The dipole moment μ_y of glycolic acid from density matrices under an energy cap

Glycolic acid, C₂H₄O₃, has the SMILES OCC(=O)O, whose order numbers its heavy atoms. The conformer taken has these (x, y, z) in Å: O1 (0.04, 0.36, 1.80), C2 (0.04, −0.51, 0.71), C3 (−0.02, 0.26, −0.60), O4 (−0.07, 1.47, −0.65), O5 (−0.03, −0.54, −1.68), H on O1 (0, 1.26, 1.43), H on C2 (−0.83, −1.20, 0.74), H on C2 (0.94, −1.14, 0.69), H on O5 (−0.07, 0.05, −2.46). Ĥ is the Coulomb Hamiltonian of 8 electrons (32 more are frozen) in 8 orbitals: 17a² 18a² 19a² 20a² of Hartree–Fock (RHF) in cc-pVDZ, and the lowest 4 of the 9 virtual combinations closest to the STO-3G space. Its rounded integrals define a finite-basis problem, not the continuum one. Energies are in mEh, with totals counted from E(RHF) = −302.688 Eh. The Fock levels are 17a −535 (55% on O1), 18a −499 (56% on O4), 19a −470 (64% on O4), 20a −456 (68% on O1), 21a 236 (61% on C3), 22a 469 (46% on H), 23a 515 and 24a 562. Percentages are uncertified weights of orbitals on atoms (all H together) and, below, of vectors in excitations i → a of the RHF determinant (only the largest are listed).

ψ is the lowest of 1764 ¹A states (in C₁), and A is the dipole moment μ_y, Σqy over all charges q, about the centre of nuclear charge (in D). Operators are projected on these states. Enclose ⟨A⟩ in ψ by semidefinite programs over the 1108 elements of the one- and two-electron density matrices, given the electron number N, the spin S and an upper bound U on the energy. Bounds are rounded outwards. Widths are taken from the printed bounds; other table entries, intermediate steps and diagnostics use unrounded values.

The one-electron matrix of A has the rounded eigenvalues −4.51, −4.1, −0.97, −0.03, 0.67, 1.1, 1.67, 2.27, and the frozen electrons add 8.01. Filling the unrounded ones from either end with 4 pairs gives A₋ = −11.3 ≤ A ≤ A₊ = 19.5. Shell by shell, RHF gives 8.005 (frozen electrons) − 2×0.661 (17a) − 2×2.270 (18a) − 2×2.863 (19a) + 2×1.202 (20a) ≈ −1.18. Every state has ⟨O†O⟩ ≥ 0 for O ~ aa (D), a†a† (Q) and a†a (G), and ⟨O†O + OO†⟩ ≥ 0 for aaa (T1). For O ~ a†a that keep its spin and spatial symmetry, the eigenstate ψ also obeys 28 Brillouin equations ⟨[Ĥ, O]⟩ = 0 (B) and, being the lowest, stability, ⟨[O†, [Ĥ, O]]⟩ ≥ 0 (St). So ⟨A⟩ lies between the extremes of A over all density matrices that pass these tests and have ⟨Ĥ⟩ ≤ U; no gap is needed. With U = −17.18, from full CI, verified dual solutions give these intervals, whose widths are in units of 0.158, the distance from RHF's −1.178 to the uncertified true −1.020:
conditions | largest block | seconds | energy ≥ | ⟨A⟩ | width
D and occupations ≤ 2 | 36 | 1.3 | −3242 | [−11.3, 14.2] | 160
DQ | 36 | 2.0 | −46 | [−2.5, 1.1] | 23
DQG | 64 | 5.2 | −18.6 | [−1.40, −0.62] | 4.9
DQG + B | 64 | 3.9 | −18.6 | [−1.08, −0.93] | 0.95
DQG + T1 | 168 | 11 | −17.73 | [−1.26, −0.77] | 3.1
DQG + T1 + B | 168 | 11 | −17.73 | [−1.057, −0.972] | 0.54

B removes 81% of the DQG width. It cannot raise the energy bound, since the relaxed set is closed under orbital rotations. T1 takes the distance from that bound to U from 1.42 to 0.55, for which a square-root law predicts a width of 0.78×√(0.55/1.42) ≈ 0.49; it is 0.49. Keeping occupations between 0 and 2, DQG + B gives [−1.10, −0.89] without D, [−1.11, −0.90] without Q and [−1.3, 0.2] without G.

On states of this N and S, with the squares O†O sorted by O's spin, the DQG certificates read, with rounded multipliers, A + 1.40 ⪰ 0.139(U − Ĥ) + squares, whose mean in ψ includes 66% from singlet G, 13% from triplet G and 8.1% from singlet Q; and −0.62 − A ⪰ 0.139(U − Ĥ) + squares, whose mean in ψ includes 70% from singlet G, 12% from triplet G and 7.0% from singlet Q. DQG's extreme one-electron density matrices (uncertified) differ most in:
element | of A | at the minimum | in ψ | at the maximum
18a–21a | 2.65 | −0.039 | 0.016 | 0.071
20a–21a | 0.91 | −0.023 | 0.004 | 0.027
19a–23a | 0.8 | 0.001 | 0.007 | 0.018
19a–24a | 0.62 | −0.004 | 0.004 | 0.013
The minimum has |⟨[Ĥ, O]⟩| = 73 for the rotation of 18a into 21a, and a violated doublet T1 condition, led by a(19a) a(19a) a(23a). The maximum has |⟨[Ĥ, O]⟩| = 75 for the rotation of 18a into 21a, and a violated doublet T1 condition, led by a(19a) a(19a) a(23a).

Looser caps give these intervals, beside the extremes over genuine states under the same cap:
cap U | all ¹A states (uncertified) | DQG | DQG + B | DQG + B + St
none | – | [−11.3, 19.5] | [−7.2, 18.2] | [−4.5, 9.2]
0 (RHF) | [−2.4, 0.3] | [−2.5, 0.4] | [−1.25, −0.68] | [−1.25, −0.68]
−17.0 (CISD) | [−1.16, −0.88] | [−1.42, −0.60] | [−1.09, −0.93] | [−1.09, −0.93]
−17.18 (full CI) | [−1.039, −1.000] | [−1.40, −0.62] | [−1.08, −0.93] | [−1.08, −0.93]

Under the RHF and CISD caps, DQG + B gives a narrower interval than perfect knowledge of which density matrices belong to states would. With no cap, B and St leave 44% of DQG's interval, and B alone 82%. The RHF value, −1.1777, is first excluded by DQG + B, and DQG + T1 + B proves that correlation in this space raises ⟨A⟩ by 0.120 to 0.206 D. ⟨A⟩ is negative, as DQG is the first to prove.